⁵⁹Ni in the p3/2–f5/2–p1/2–g9/2 shell model with a Gaussian force, spin 1/2

⁵⁹Ni is modelled as three neutrons outside an inert ⁵⁶Ni core, in the finite basis of the orbits 1p3/2, 0f5/2, 1p1/2 and 0g9/2 at ε = 0, 0.8, 1.1 and 3.5 MeV. They interact only through the force v exp(−r₁₂²/(0.6 b)²), for oscillator orbitals of length b, with v = −48 MeV in spin singlets and 24 MeV in triplets. Bound E, the lowest of the 10 levels with spin I = 1/2 and either parity.

Bounds are rounded outwards (lower ones down, upper ones up). Gaps come from the printed numbers, and each set of other percentages is rounded to sum to 100%, counting any unlisted rest.

Some diagonal elements of the interaction V, in MeV:
p3/2–p3/2, J = 0, 2: −0.98, −0.16
p3/2–f5/2, J = 1…4: 0.21, 0.02, 0.05, −0.29
p3/2–p1/2, J = 1, 2: 0.17, −0.49
f5/2–f5/2, J = 0, 2, 4: −0.84, −0.18, −0.06
f5/2–p1/2, J = 2, 3: −0.26, 0.09
p1/2–p1/2, J = 0: −0.41
Between J = 0 pairs in p3/2, f5/2, p1/2, g9/2, V ≈ [−0.98, −0.47, −0.81, −0.55; −0.47, −0.84, −0.29, −1.23; −0.81, −0.29, −0.41, −0.43; −0.55, −1.23, −0.43, −1.05].

Average over all determinants of (p3/2)³. Pair counts times means of the unrounded V are 3·(−0.300) for p3/2–p3/2. With Σε = 0, this centroid, taken without regard to spin, is −0.90.

H is the sum over 3 pairs of V + (ε₁ + ε₂)/2, whose lowest eigenvalues are at least −1.816 (J = 0⁺), −0.620 (J = 2⁺), −0.109 (J = 0⁺) and 0.072 (J = 4⁺). So E ≥ 3·(−1.816) ≥ −5.45. By Sasaki's bound one pair state holds at most (3 − 1)/2 = one pair, so filling the multiplets gives E ≥ 1·(−1.816) + 2·(−0.620) ≥ −3.06.

Minimizing ⟨H⟩ over two-body density matrices that obey necessary conditions gives a lower bound. Coupled to good angular momentum, the matrix has 65 entries, with ⟨I²⟩ = 3/4. D, Q and G require ⟨O†O⟩ ≥ 0 for O = aa, a†a† and a†a, and T1 and T2 require ⟨O†O + OO†⟩ ≥ 0 for a†a†a† and a†a†a, in blocks labelled by the rank and parity of O. Where a row's optimum clearly violates a block not yet imposed, one is named.
conditions | blocks, largest size | E ≥ | gap | violated eigenvalue | time
D | 13, 6 | −4.23 | 129% | G(1⁺): −0.45 | 30 ms
DQ | 26, 6 | −4.23 | 129% | G(1⁺): −0.45 | 60 ms
DG | 29, 9 | −2.08 | 52% | T1(5/2⁻): −0.028 | 90 ms
DQG | 42, 9 | −2.08 | 52% | T1(5/2⁻): −0.028 | 0.1 s
+T1 | 63, 16 | −2.07 | 52% | T2(1/2⁻): −0.0081 | 0.2 s
+T2 | 88, 50 | −2.05 | 51% | – | 1 s
From above, diagonalization in the better parity sector (87 states, 30 ms) gives −0.60. So −2.05 ≤ E ≤ −0.60 MeV, with the lower bound from the +T2 row, whose own certificate isn't printed. Gaps to that upper bound are shares of 2.82 MeV, the depth of V's lowest eigenvalue.

In the trial state, the DQG certificate's squares make up its gap of 1.48 MeV (G 96%, D 4%). Of its 16 G blocks, these matter most. Listed, from unrounded values, are the lowest eigenvalue at the DQ optimum, the MeV lost if the block is dropped, its squares' value in the trial state, and the main transitions in its leading square.
block | eigenvalue | loss | value | transitions
(1⁺) | −0.45 | 0.82 | 0.87 | 36% p1/2→p3/2, 27% p3/2→p3/2, 16% f5/2→f5/2
(3⁺) | −0.45 | 0.014 | 0.11 | 85% g9/2→g9/2, 5% f5/2→f5/2
(2⁻) | −0.03 | 0.0078 | 0.01 | 90% g9/2→f5/2, 10% f5/2→g9/2
(3⁻) | −0.01 | 0.0050 | 0.004 | 63% g9/2→f5/2, 30% g9/2→p3/2, 7% f5/2→g9/2

The orbits' occupations (uncertified), and the number of pairs in the fullest J = 0 state:
optimum | p3/2 | f5/2 | p1/2 | g9/2 | pairs
DQ | 1.81 | 0.51 | 0.41 | 0.26 | 2.66
DQG | 2.41 | 0.30 | 0.23 | 0.06 | 1.24
+T1 | 2.32 | 0.38 | 0.23 | 0.07 | 1.25
+T2 | 2.32 | 0.38 | 0.23 | 0.07 | 1.25
diagonalization | 1.85 | 0.15 | 0.98 | 0.03 | 0.96

The lowest level of each of these spins, with the same H, has these two lower bounds and upper bound:
I | DQG | +T2 | E ≤
1/2 | −2.08 | −2.05 | −0.60
3/2 | −1.94 | −1.89 | −1.30
5/2 | −1.63 | −1.57 | −0.73
7/2 | −1.19 | −1.11 | 0.22
9/2 | −0.62 | −0.51 | 0.08
11/2 | 0.08 | 0.23 | 1.08
13/2 | 0.92 | 1.11 | 2.86
These figures can't order I = 1/2 or 5/2 against I = 3/2. Above the I = 3/2 level, I = 9/2 lies at 0.79 to 1.97, I = 7/2 lies at 0.19 to 2.11 and I = 11/2 lies at 1.53 to 2.97 MeV, and I = 13/2 lies above it too.